A ground-state bootstrap for a spin-½ chain with XYY, YYX, XZ and ZX terms

Each site n ∈ ℤ has a spin ½, with Pauli matrices Xₙ, Yₙ, Zₙ, and

H = Σₙ [XₙYₙ₊₁Yₙ₊₂ + YₙYₙ₊₁Xₙ₊₂ − 0.5 (XₙZₙ₊₁ + ZₙXₙ₊₁)].

Without a trial state, bound ⟨XₙZₙ₊₁⟩ and the energy per site, e, in every translation-invariant ground state.

Bounds are rounded outwards (lower ones down, upper ones up). Widths and percentages come from the printed bounds.

A ground state is stationary and no local operator A can lower its energy, so ⟨[H, A]⟩ = 0 and ⟨A†[H, A]⟩ ≥ 0. Here

[H, Xₙ] = 2i(−0.5Xₙ₋₁Yₙ − 0.5YₙXₙ₊₁ − Xₙ₋₂Yₙ₋₁Zₙ − Xₙ₋₁ZₙYₙ₊₁ − Yₙ₋₁ZₙXₙ₊₁ − ZₙYₙ₊₁Xₙ₊₂),
[H, Yₙ] = 2i(0.5Xₙ₋₁Xₙ − 0.5Zₙ₋₁Zₙ + 0.5XₙXₙ₊₁ − 0.5ZₙZₙ₊₁ + Yₙ₋₂Yₙ₋₁Zₙ + ZₙYₙ₊₁Yₙ₊₂),
[H, Zₙ] = 2i(0.5Zₙ₋₁Yₙ + 0.5YₙZₙ₊₁ + Xₙ₋₂Yₙ₋₁Xₙ − Yₙ₋₂Yₙ₋₁Yₙ + Xₙ₋₁XₙYₙ₊₁ + Yₙ₋₁XₙXₙ₊₁ + XₙYₙ₊₁Xₙ₊₂ − YₙYₙ₊₁Yₙ₊₂).

A semidefinite program over locally translation-invariant density matrices on four spins gives only ⟨XₙZₙ₊₁⟩ ≥ −0.708. Each line adds one equation, or the real part of one inequality, rescaled and with its strings translated to the origin. It was picked for its gain and brevity, from up to 12 violated ones tried at that step. Its value at the previous optimum and the program's new bound follow.
- A = X₁Y₂: ⟨X₁ − 2X₁Z₂ − 2Z₁X₃ + X₁X₂X₃ − X₁Y₂Y₃ − X₁Z₂Z₃ − 2X₁Y₂Z₃Y₄ + 2X₁Z₂Y₃Y₄⟩ = 0 (was 1.41), and still ⟨XₙZₙ₊₁⟩ ≥ −0.708.
- A = 2Y₁ + 2Y₂ − iX₁X₂: ⟨13X₁Z₂ − 4Y₁Y₂ + 13Z₁X₂ − 4X₁X₃ − 10X₁Y₂Y₃ − 10Y₁Y₂X₃ − 8Y₁Z₂Y₃⟩ ≥ 4 (was −22.37), and now ⟨XₙZₙ₊₁⟩ ≥ −0.595.
- A = 2X₁Z₂ + Y₁Y₂: ⟨5X₁Z₂ + Z₁X₂ + 2X₁X₃ + 2Z₁Z₃ − 14X₁Y₂Y₃ − 6Y₁Y₂X₃ + 4Y₁Z₂Y₃ − 4Z₁Y₃Y₄⟩ ≥ 0 (was −6.08), and now ⟨XₙZₙ₊₁⟩ ≥ −0.548.
- A = Z₁Y₂: ⟨Z₁ − 2X₁X₂ − 2X₁X₃ + 2Y₁Y₃ − Z₁X₂X₃ − Z₁Y₂Y₃ + Z₁Z₂Z₃ − 2X₁Y₂X₃Y₄ + 2Y₁Y₂Y₃Y₄ − 2Z₁Z₂Y₃Y₄⟩ = 0 (was 0.94), and now ⟨XₙZₙ₊₁⟩ ≥ −0.537.

Starting afresh from ⟨XₙZₙ₊₁⟩ ≤ 0.708:
- A = Z₁X₂ − iZ₁Y₂: ⟨2X₁ + X₁Z₂ + 5Z₁X₂ − 10X₁Y₂Y₃ − 10Y₁Y₂X₃ + 2Z₁X₂Z₃ − 4X₁Y₂Y₃Z₄ − 4Y₁Y₂X₃Z₄⟩ ≥ 0 (was −2.12), and now ⟨XₙZₙ₊₁⟩ ≤ 0.704.
- A = X₁Y₂: ⟨X₁ − 2X₁Z₂ − 2Z₁X₃ + X₁X₂X₃ − X₁Y₂Y₃ − X₁Z₂Z₃ − 2X₁Y₂Z₃Y₄ + 2X₁Z₂Y₃Y₄⟩ = 0 (was −0.62), and now ⟨XₙZₙ₊₁⟩ ≤ 0.703.
- A = Z₁Y₂: ⟨Z₁ − 2X₁X₂ − 2X₁X₃ + 2Y₁Y₃ − Z₁X₂X₃ − Z₁Y₂Y₃ + Z₁Z₂Z₃ − 2X₁Y₂X₃Y₄ + 2Y₁Y₂Y₃Y₄ − 2Z₁Z₂Y₃Y₄⟩ = 0 (was 1.64), and now ⟨XₙZₙ₊₁⟩ ≤ 0.696.
- A = Y₁X₂: ⟨X₁ − 2Z₁X₂ − 2X₁Z₃ + X₁X₂X₃ − Y₁Y₂X₃ − Z₁Z₂X₃ + 2Y₁Y₂Z₃X₄ − 2Y₁Z₂Y₃X₄⟩ = 0 (was −0.38), and now ⟨XₙZₙ₊₁⟩ ≤ 0.693.

Starting afresh from e ≤ 1.621:
- A = 3Z₂ − iZ₁Y₂: ⟨5X₁Z₂ + 6Z₁X₂ − 3Z₁Z₃ + 6X₁X₂Z₃ − 31X₁Y₂Y₃ + 6X₁Z₂X₃ − 29Y₁Y₂X₃ − 6Y₁Z₂Y₃ + 6Z₁Y₃Y₄⟩ ≥ 3 (was −50.27), and now e ≤ 0.439.
- A = 2Y₁ − iX₁X₂: ⟨5X₁Z₂ − 2Y₁Y₂ + 5Z₁X₂ − 2X₁X₃ − 6X₁Y₂Y₃ − 6Y₁Y₂X₃ − 4Y₁Z₂Y₃⟩ ≥ 2 (was −7.20), and now e ≤ 0.207.
- A = Z₁ + 2X₂: ⟨5X₁Z₂ + 4Y₁Y₂ + 5Z₁X₂ − 8X₁X₂Z₃ − 22X₁Y₂Y₃ − 8X₁Z₂X₃ − 22Y₁Y₂X₃ + 8Y₁Z₂Y₃⟩ ≥ 0 (was −16.59), and now e ≤ 0.099.

The state may be averaged over complex conjugation and over the Pauli strings that commute with H, which settles many equations. With the remaining ones that fit the window (for single strings A within it), and the inequalities of all A on k adjacent spins, the bounds are as follows. Widths are those of e, relative to the estimate |e| ≈ 1.47919 from the trial state below.

spins | k | equations | ⟨XₙZₙ₊₁⟩ | e | width / |e| | time
3 | 1 | 1 | −0.708 to 0.708 | −2.217 to 0.001 | 150% | 0.04 s
4 | 2 | 5 | −0.493 to 0.675 | −1.612 to −0.232 | 93% | 0.08 s
5 | 3 | 22 | −0.176 to 0.582 | −1.523 to −0.714 | 55% | 1 s
6 | 3 | 94 | −0.128 to 0.550 | −1.523 to −0.728 | 54% | 22 s

A matrix-product state of bond dimension 32 has ⟨XₙZₙ₊₁⟩ = 0.5304 and proves e ≤ −1.47919. On five spins:

conditions | ⟨XₙZₙ₊₁⟩
equations only | −0.635 to 0.635
equations, k = 1 | −0.547 to 0.635
equations, k = 2 | −0.431 to 0.626
equations, k = 3 | −0.176 to 0.582
e ≤ −1.47919 only | 0.369 to 0.578
equations, k = 3, e ≤ −1.47919 | 0.412 to 0.564

The interval from commutators, of width 0.758, is 3.6 times wider than the one from the trial energy, of width 0.209. On five spins positivity alone gives e ≥ −1.523, and commutators add nothing to these digits. Without a trial state, the best bounds are −0.128 ≤ ⟨XₙZₙ₊₁⟩ ≤ 0.550 and −1.523 ≤ e ≤ −0.728. They come from the first table's row for six spins. The programs' certificates are not printed.